Casimir bounds for spins 1 on a 14-site fragment of the honeycomb lattice

All 14 sites have spin s = 1. H = Σ J Sᵢ·Sⱼ over 15 bonds:
J = 1 on 1–3, 2–4, 3–4, 3–5, 4–6, 5–7, 6–8, 7–8, 7–9, 8–10, 9–11, 10–12, 11–12, 11–13, 12–14
Bound E₀, the lowest of its 4,782,969 energies, by splitting H into solvable pieces.

Bounds are rounded outwards (lower ones down, upper ones up). Gaps, the slack and its shares come from the printed numbers.

If H is a sum of pieces, E₀ is at least the sum of their lowest eigenvalues. S(A) sums the spins on the sites A, so S(A)² = Σ s(s+1) + 2Σ Sᵢ·Sⱼ. Two such spins of sizes a and b, coupled to c (written a ⊗ b → c), have S(A)·S(B) = [c(c+1) − a(a+1) − b(b+1)]/2. Images are under the 4 symmetries generated by (1 2)(3 4)(5 6)(7 8)(9 10)(11 12)(13 14) and (1 13)(2 14)(3 11)(4 12)(5 9)(6 10).

Minimizing each bond, E₀ ≥ −15×1×(1 + 1) = −30. That would need S₃·S(1,4,5) = −3×2 = −6, below its minimum −4.

A star is a site with some of its neighbours. A linear program shares the couplings among stars:
  0.5 S₃·S(1,4,5) ≥ −0.5×1×(3 + 1) = −2; likewise S₄·S(2,3,6), S₁₁·S(9,12,13) and S₁₂·S(10,11,14)
  0.5 S₇·S(5,8,9) ≥ −0.5×1×(3 + 1) = −2; likewise S₈·S(6,7,10)
  0.5 S₃·S(1,5) ≥ −0.5×1×(2 + 1) = −1.5; likewise S₄·S(2,6), S₁₁·S(9,13) and S₁₂·S(10,14)
  0.5 S₇·S(5,9) ≥ −0.5×1×(2 + 1) = −1.5; likewise S₈·S(6,10)
Pairs in several pieces get their full J: 2×0.5 = 1 on 1–3, 3–4, 3–5, 5–7, 7–8 (and pairs equivalent by symmetry). So E₀ ≥ −4×2 − 2×2 − 4×1.5 − 2×1.5 = −21.

Any state's mean energy bounds E₀ from above. A collinear state with 2, 3, 6, 7, 10, 11, 14 down satisfies every bond and gives −15×1 = −15. In a coupled state Sᵢ acts as gᵢS(A) (projection theorem), with g = 1 at first. Joining A to B adds the energy K times the product S(A)·S(B), where K = Σ J gᵢgⱼ over the bonds between them:
  Align S(1,4) to 2: g = 1/2.
  Align S(2,3,6) to 3: g = 1/3.
  Align S(9,12,13) to 3: g = 1/3.
  Align S(11,14) to 2: g = 1/2.
  S(1,4) with S(2,3,6), 2 ⊗ 3 → 1: product (2 − 6 − 12)/2 = −8, K = 4×1×(1/3)×(1/2) = 2/3, energy −16/3; g scales by (6 − 8)/2 = −1 and 2.
  S(1,2,3,4,6) with S₇, 1 ⊗ 1 → 2: product (6 − 2 − 2)/2 = 1, K = 0, energy 0; g scales by 1/2 and 1/2.
  S(9,12,13) with S(11,14), 3 ⊗ 2 → 1: product (2 − 12 − 6)/2 = −8, K = 4×1×(1/3)×(1/2) = 2/3, energy −16/3; g scales by (12 − 8)/2 = 2 and −1.
  S(1,2,3,4,6,7) with S₅, 2 ⊗ 1 → 1: product (2 − 6 − 2)/2 = −3, K = 1×(1/3) + 1×(1/2) = 5/6, energy −2.5; g scales by (6 − 3)/2 = 3/2 and −1/2.
  S(1…7) with S₁₀, 1 ⊗ 1 → 2: product (6 − 2 − 2)/2 = 1, K = 0, energy 0; g scales by 1/2 and 1/2.
  S(1…7,10) with S₈, 2 ⊗ 1 → 1: product (2 − 6 − 2)/2 = −3, K = 1×(1/4) + 1×(3/8) + 1×(1/2) = 1.125, energy −3.375; g scales by (6 − 3)/2 = 3/2 and −1/2.
  S(1…8,10) with S(9,11,12,13,14), 1 ⊗ 1 → 0: product (0 − 2 − 2)/2 = −2, K = 1×(9/16)×(2/3) + 1×(2/3)×(3/4) = 0.875, energy −1.75.
So E₀ ≤ −2×16/3 − 2.5 − 3.375 − 1.75 = −439/24, with S = 0.

method | certified E₀ | relative gap to −19.590
15 bonds | ≥ −30.000 | 53%
+ 28 stars | ≥ −21.000 | 7.2%
+ mixtures of S(A)², S(B)², S(A)·S(B) on pairs, ≤ 6 connected sites, stars or bicliques (<0.1 s) | ≥ −21.000 | 7.2%
SDP, ⟨O†O⟩ ≥ 0 for O linear in the spins (28 moments, <0.1 s) | ≥ −30.001 | 53%
SDP, O quadratic (1127 moments, 2 s) | ≥ −19.741 | 0.77%
collinear | ≤ −15.000 | 23%
coupled | ≤ −18.291 | 6.6%
matrix-product state (80 multiplets kept, S = 0, 0.8 s) | ≤ −19.590 | 0

Uncertified ⟨Sᵢ·Sⱼ⟩, averaged over images, in the matrix-product state (coupled state in brackets): −1.500 (−1.333) on 1–3, −1.060 (−1.333) on 3–4, −1.266 (−1.167) on 3–5, −1.322 (−1.125) on 5–7, −1.121 (−1.125) on 7–8. The last split's slack, −19.59 + 21 = 1.41, divides among its pieces by how far their means in that state (from unrounded correlations) exceed their minima:
piece | mean | minimum | share with images
0.5 S₃·S(1,5) | −1.383 | −1.5 | 33%
0.5 S₇·S(5,9) | −1.322 | −1.5 | 25%
0.5 S₃·S(1,4,5) | −1.913 | −2 | 25%
0.5 S₇·S(5,8,9) | −1.882 | −2 | 17%